Two strictly correlated electrons in a dome-shaped cloud with a dome-shaped core

In continuous three-dimensional space, two electrons have a density ρ that is the sum of a part ∝ √(1 − r²/4) for r < 2, holding 0.25, and a part ∝ (1 − r²/36) for r < 6, holding 1.75. Pairs at distance d repel with w = 1/d. V is the least mean repulsion of any plan, a joint distribution of the two positions with density ρ.

Bounds on the repulsion are rounded outwards (lower ones down, upper ones up). Gaps come from the printed numbers.

The distance is at most r₁ + r₂, with equality on opposite sides of the centre. Its mean is therefore at most ∫rρ ≈ 0.25·1.358 + 1.75·3.75 = 6.902, and as w is falling and convex, V ≥ w(∫rρ) ≥ 0.144. Placing the second electron at −r₁ gives V ≤ ∫ρ/(4r) ≤ 0.190. Convexity also makes it best to match small radii with large ones, since swapping partners brings two distances closer together whenever one pair has both larger radii. With N(r) the mean number within r, the optimal plan has N(r₁) = t and N(r₂) = 2 − t, for t uniform in (0, 1). The two radii meet at r = 3.62.

To bound its energy, cut t into K equal slices. Since w is convex, a pair's mean repulsion in a slice is at least w at its mean distance (Jensen), and at most the chord of w there, drawn across all distances that the positions' ranges allow (w at the least, if they are unbounded). For K = 5, with the chords from unrounded radii:
t | inner radius | outer radius | mean distance | repulsion ≥ | ≤
0 to 0.2 | 0 to 1.47 | 5.17 to 6.00 | 1.0814 + 5.4612 | 0.15284 | 0.15791
0.2 to 0.4 | 1.47 to 1.99 | 4.74 to 5.17 | 1.7292 + 4.9462 | 0.14980 | 0.15056
0.4 to 0.6 | 1.99 to 2.70 | 4.37 to 4.74 | 2.3755 + 4.5517 | 0.14435 | 0.14525
0.6 to 0.8 | 2.70 to 3.20 | 4.00 to 4.37 | 2.9588 + 4.1826 | 0.14002 | 0.14055
0.8 to 1 | 3.20 to 3.62 | 3.62 to 4.00 | 3.4130 + 3.8105 | 0.13843 | 0.13887

Averaging over the slices, with the last upper bound standing for V in gap/V:
K | V ≥ | V ≤ | gap/V | time
1 | 0.144 | 0.183 | 27% | <0.01 s
2 | 0.1450 | 0.1540 | 6.2% | <0.01 s
5 | 0.145088 | 0.146628 | 1.1% | <0.01 s
20 | 0.145105 | 0.145232 | 0.088% | 0.02 s
100 | 0.1451068 | 0.1451143 | 0.0052% | 0.1 s
500 | 0.14510700 | 0.14510750 | 0.00034% | 0.5 s

The dual certificate is the Kantorovich potential u, with u′(r) = w′(r + f), where f is the partner's radius, and u(∞) = 0. Then u(r₁) + u(r₂) − w(d) is greatest on the plan, where it equals 0.299, so V = ∫ρu − 0.299. Uncertified values:
r | N(r) | f | w(r + f) | u(r) | u(f)
0.52 | 0.010 | 5.829 | 0.158 | 0.285 | 0.171
0.9 | 0.051 | 5.61 | 0.154 | 0.276 | 0.176
1.3 | 0.144 | 5.31 | 0.151 | 0.267 | 0.183
1.7 | 0.288 | 4.97 | 0.150 | 0.258 | 0.191
2.2 | 0.448 | 4.65 | 0.146 | 0.247 | 0.198
2.7 | 0.600 | 4.365 | 0.142 | 0.236 | 0.204
3.1 | 0.757 | 4.08 | 0.139 | 0.228 | 0.210
3.4 | 0.893 | 3.83 | 0.138 | 0.223 | 0.215
3.7 | 1.042 | 3.53 | 0.138 | 0.217 | 0.220
4.2 | 1.309 | 2.94 | 0.140 | 0.207 | 0.232
4.7 | 1.579 | 2.09 | 0.147 | 0.197 | 0.249
5.3 | 1.854 | 1.31 | 0.151 | 0.184 | 0.267